Grand potential of free fermions on a two-dimensional net with coordination 4, 6 and 8 at T = 1

The infinite net has sites A, B, C and D in each cell (r₁,r₂). The bonds are A–A(0,1), A–B, A–D(−1,0), B–B(0,1), B–C, B–C(0,−1), B–C(0,1), C–C(0,1), C–D, C–D(0,−1), C–D(0,1), D–D(0,1) and their translates, where a bare letter means cell 0. Spinless fermions hop with the one-particle matrix h, whose elements are −1 on every bond, with site energies 1 on A and −1 on B, C, D measured from the chemical potential. With Boltzmann's constant 1, bound W = −1/4 − T ln 2 − Ω, where Ω is the grand potential per site.

Bounds are rounded outwards (lower ones down, upper ones up), and the gaps between them come from the printed numbers.

Over h's eigenvalues ε, Ω = ⟨ε⟩/2 − T⟨ln 2cosh(ε/2T)⟩. So W is the mean of g(x) = ln cosh((1/2)√x) over the spectrum of x = h². As a sum of T ln(1 + x/ν²) over Matsubara frequencies ν, g has derivatives of alternating sign. The absolute entries of h map the site weights (1, 2, 3, 2) to (7, 16, 21, 16), at most 8 times as much, so x ≤ 64.

Summing the squares in a row of hᵏ gives the diagonal of h²ᵏ.
At A, h²: 5×1² = 5; h⁴: 5² + 6×2² + 8×1² = 57; h⁶: 4×12² + 9² + 2×7² + 8×4² + 8×3² + 8×2² + 6×1² = 993; h⁸: 57² + 4×44² + 6×38² + 2×24² + 4×22² + 6×20² + 4×16² + 8×10² + 8×8² + 6×4² + 2×3² + 4×2² + 6×1² = 27617.
At B and D, h²: 7×1² = 7; h⁴: 7² + 6² + 4×4² + 3² + 8×2² + 3×1² = 193; h⁶: 36² + 2×31² + 29² + 2×27² + 21² + 2×18² + 2×15² + 3×12² + 2×9² + 2×5² + 4×4² + 5×3² + 4×2² + 6×1² = 7831.
At C, h²: 9×1² = 9; h⁴: 9² + 4×6² + 4×4² + 2×3² + 4×2² + 6×1² = 329; h⁶: 49² + 2×42² + 2×36² + 4×31² + 2×21² + 4×15² + 4×7² + 4×5² + 4×4² + 4×3² + 6×1² = 14549.

For k = 0, 1, …, the moments mₖ = ⟨xᵏ⟩ begin 1, 7, 193, 7801, 356617, 17098247, 839501629, 41826692509. The means of (64 − x)xᵏ begin 57, 255, 4551, 142647, 5725241, 254786179.

A Gauss, Radau or Lobatto rule replaces the spectrum by a few weighted nodes with the same moments up to order K, fixing none, one or both ends of x's range as nodes. The others are the roots of a polynomial that is orthogonal under the weight which vanishes at those ends. The rule integrates a Hermite interpolant of g, whose remainder has one sign, so rules with a node at 0 give lower bounds and the others upper bounds.
K = 1: Lobatto gives (57/64) g(0) + (7/64) g(64), so W ≥ 0.361.
   Gauss gives g(7), so W ≤ 0.699.
K = 2: Radau gives (144/193) g(0) + (49/193) g(193/7), so W ≥ 0.491.
   Radau gives (361/377) g(85/19) + (16/377) g(64) ≈ 0.4580 + 0.1404, so W ≤ 0.599.
K = 3: Lobatto gives 0.66737 g(0) + 0.30958 g(1517/85) + 0.023045 g(64) ≈ 0 + 0.444 + 0.076, so W ≥ 0.520.
   Gauss, from the roots of 24x² − 1075x + 2893, gives 0.8944 g(2.876) + 0.1056 g(41.92) ≈ 0.289 + 0.269, so W ≤ 0.558.
K = 4: Radau, from the roots of 263x² − 15011x + 120780, gives 0.55027 g(0) + 0.37965 g(9.692) + 0.070076 g(47.38) ≈ 0 + 0.344 + 0.193, so W ≥ 0.537.
   Radau, from the roots of 10799x² − 387243x + 870188, gives 0.8639 g(2.409) + 0.1241 g(33.45) + 0.01199 g(64) ≈ 0.238 + 0.273 + 0.040, so W ≤ 0.551.
K = 5: Lobatto, from the roots of x² − 51.76084x + 364.3788, gives 0.5198 g(0) + 0.398315 g(8.40423) + 0.07697 g(43.36) + 0.004926 g(64) ≈ 0 + 0.32262 + 0.20017 + 0.01629, so W ≥ 0.5390.
   Gauss, from the roots of 365541x³ − 24781473x² + 343357385x − 472262747, gives 0.76820 g(1.5434) + 0.1737 g(16.99) + 0.05812 g(49.26) ≈ 0.1396 + 0.2404 + 0.1637, so W ≤ 0.5437.

Gaps are relative to the last row's midpoint, W ≈ 0.542, and some odd K are skipped.
K | W ≥ | W ≤ | gap/W
6 | 0.5408 | 0.5427 | 0.35%
7 | 0.54115 | 0.54186 | 0.13%
8 | 0.54148 | 0.54175 | 0.050%
10 | 0.541577 | 0.541621 | 0.0081%
12 | 0.5415901 | 0.5415971 | 0.0013%
14 | 0.5415926 | 0.5415938 | 0.00022%
15 | 0.54159282 | 0.54159330 | 8.9×10⁻⁵%
These rules and 20 exact moments took 0.2 s. The high-temperature series begins 7/8 − 193/192 + 7801/2880 − 6062489/645120 ≈ −6.819, with growing terms. Over a range of T, K = 8 gives:
T | W ≥ | W ≤
4 | 0.205226 | 0.205227
2 | 0.358553 | 0.358554
1 | 0.54148 | 0.54175
1/2 | 0.7011 | 0.7088
1/4 | 0.802 | 0.839

The derivatives of ½√x tanh(√x/2T) and of √x alternate too. At K = 15, the first gives the energy −1.0523580 ≤ ⟨H − μN⟩ ≤ −1.0523517 per site, hence for the entropy s = (⟨H − μN⟩ − Ω)/T, 0.4323820 ≤ s ≤ 0.4323888. The second gives −1.233 ≤ Ω ≤ −1.190 at T = 0.